The magnetization curve of the spin-(1, ½, 1) Heisenberg trimerized chain

Each cell n ∈ ℤ has spins aₙ, bₙ and cₙ of lengths 1, ½ and 1 (ħ = 1), and

H = H₀ − h Sᶻ_total, with H₀ = Σₙ [aₙ·bₙ + bₙ·cₙ + 0.25 cₙ·aₙ₊₁].

Bound M, the ground state's Sᶻ per cell, for h ≥ 0.

Bounds on energies, M and h are rounded outwards (lower ones down, upper ones up). Widths come from the printed bounds.

Let e(h) be the ground-state energy per cell. At h = 2, the translates of

K = 0.35 a₁·b₁ + 0.65 a₂·b₂ + b₁·c₁ + 0.25 c₁·a₂ − 0.25 aᶻ₁ − 1.75 aᶻ₂ − 1.15 bᶻ₁ − 0.85 bᶻ₂ − 2 cᶻ₁

add up to H. The lowest sectors of K begin at −3.989 for total Sᶻ = 1 (22 states), −4.307 for 2 (13), −4.325 for 3 (5) and −3.75 for 4 (1). So e(2) ≥ −4.325.

Below, L ≤ e comes in the same way from clusters of up to eight spins, with optimized weights. These are separate certificates, which are not printed, and L(2) = −4.3069 improves on the bound from K. A matrix-product state with ⟨H₀⟩ ≤ ε and magnetization m (both rounded safely) gives e ≤ U = ε − hm, rounded up. Reversing all spins shows that M ≥ 0 for h > 0. A ground state at h is a trial state at h′, so (h′ − h)M ≤ U(h) − L(h′), and the best h′ on each side gives the last column. A cluster certificate proves M = 2.5 for h > 2.619.

h | ε | m | U | L | proved M
0 | −1.8186 | 0 | −1.8186 | −1.842 | within ±0.26
0.25 | −1.7507 | 0.4549 | −1.8644 | −1.883 | 0.08 to 0.85
0.5 | −1.4572 | 1.216 | −2.0652 | −2.075 | 0.72 to 1.48
0.75 | −1.3068 | 1.5 | −2.4318 | −2.4333 | 1.427 to 1.501
1 | −1.30681 | 1.5 | −2.80681 | −2.80724 | 1.4940 to 1.5001
1.25 | −1.30681 | 1.5 | −3.18181 | −3.18196 | 1.4982 to 1.5002
1.5 | −1.30681 | 1.5 | −3.55681 | −3.5569 | 1.49940 to 1.50018
1.75 | −1.30681 | 1.5 | −3.93181 | −3.93191 | 1.49970 to 1.50034
2 | −1.30681 | 1.5 | −4.30681 | −4.3069 | 1.49982 to 1.50068
2.25 | −1.30681 | 1.5 | −4.68181 | −4.68198 | 1.499 to 1.511
2.5 | −0.9172 | 1.6561 | −5.0574 | −5.0595 | 1.50 to 2.28
2.75 | 1.25 | 2.5 | −5.625 | −5.625 | 2.5

The trial energy −1.30681 − 1.5h exceeds L(1) by at most 0.00043 and L(2.25) by at most 0.00017, so 1.5 − 0.00043/(h − 1) ≤ M ≤ 1.5 + 0.00017/(2.25 − h) in between. For 1.125 ≤ h ≤ 1.875, this keeps M within 1.4965 to 1.5005, where 3/2 is 3/5 of saturation. The trial state at h = 1 has, averaged over n, ⟨aᶻₙ⟩ = 0.882, ⟨bᶻₙ⟩ = −0.263, ⟨cᶻₙ⟩ = 0.882, ⟨aₙ·bₙ⟩ = −0.745, ⟨bₙ·cₙ⟩ = −0.745 and ⟨cₙ·aₙ₊₁⟩ = 0.729.

At h = 1.5, the rows 1.25 and 2 give (−3.18196 + 3.55681)/0.25 ≤ M ≤ (−3.55681 + 4.3069)/0.5. That interval depends on the cluster (a run of sites in the order a₁, b₁, c₁, a₂, …) as follows.

best of up to three clusters of each length, by the sum of both L | L(1.25) | L(2) | M(1.5) | width, as a part of saturation | time
a₁…a₂ | −3.188 | −4.319 | 1.475 to 1.525 | 2.0% | 0.07 s
c₁…a₃ | −3.1835 | −4.3108 | 1.493 to 1.508 | 0.60% | 0.09 s
b₁…a₃ | −3.18341 | −4.3083 | 1.4936 to 1.5030 | 0.38% | 0.2 s
a₁…a₃ | −3.18215 | −4.30714 | 1.4986 to 1.5007 | 0.084% | 0.4 s
first table (up to 8 spins) | −3.18196 | −4.3069 | 1.49940 to 1.50018 | 0.031% | 0.8 s

The rounded table can't prove an exactly flat plateau, but it limits how wide one can be. A state of magnetization M has ⟨H₀⟩ ≥ L + hM for every row of the first table. To be a ground state it must lie at or below every trial energy, which is possible only between the fields listed here for chosen values of M.

M | ⟨H₀⟩ ≥ | lowest h | highest h
1/2 | −1.758 | (−1.758 + 1.8186)/0.5 ≥ 0.12 | (−1.4572 + 1.758)/(1.216 − 0.5) ≤ 0.43
3/2 | −1.3069 | (−1.3069 + 1.4572)/(1.5 − 1.216) ≥ 0.52 | (−0.9172 + 1.3069)/(1.6561 − 1.5) ≤ 2.50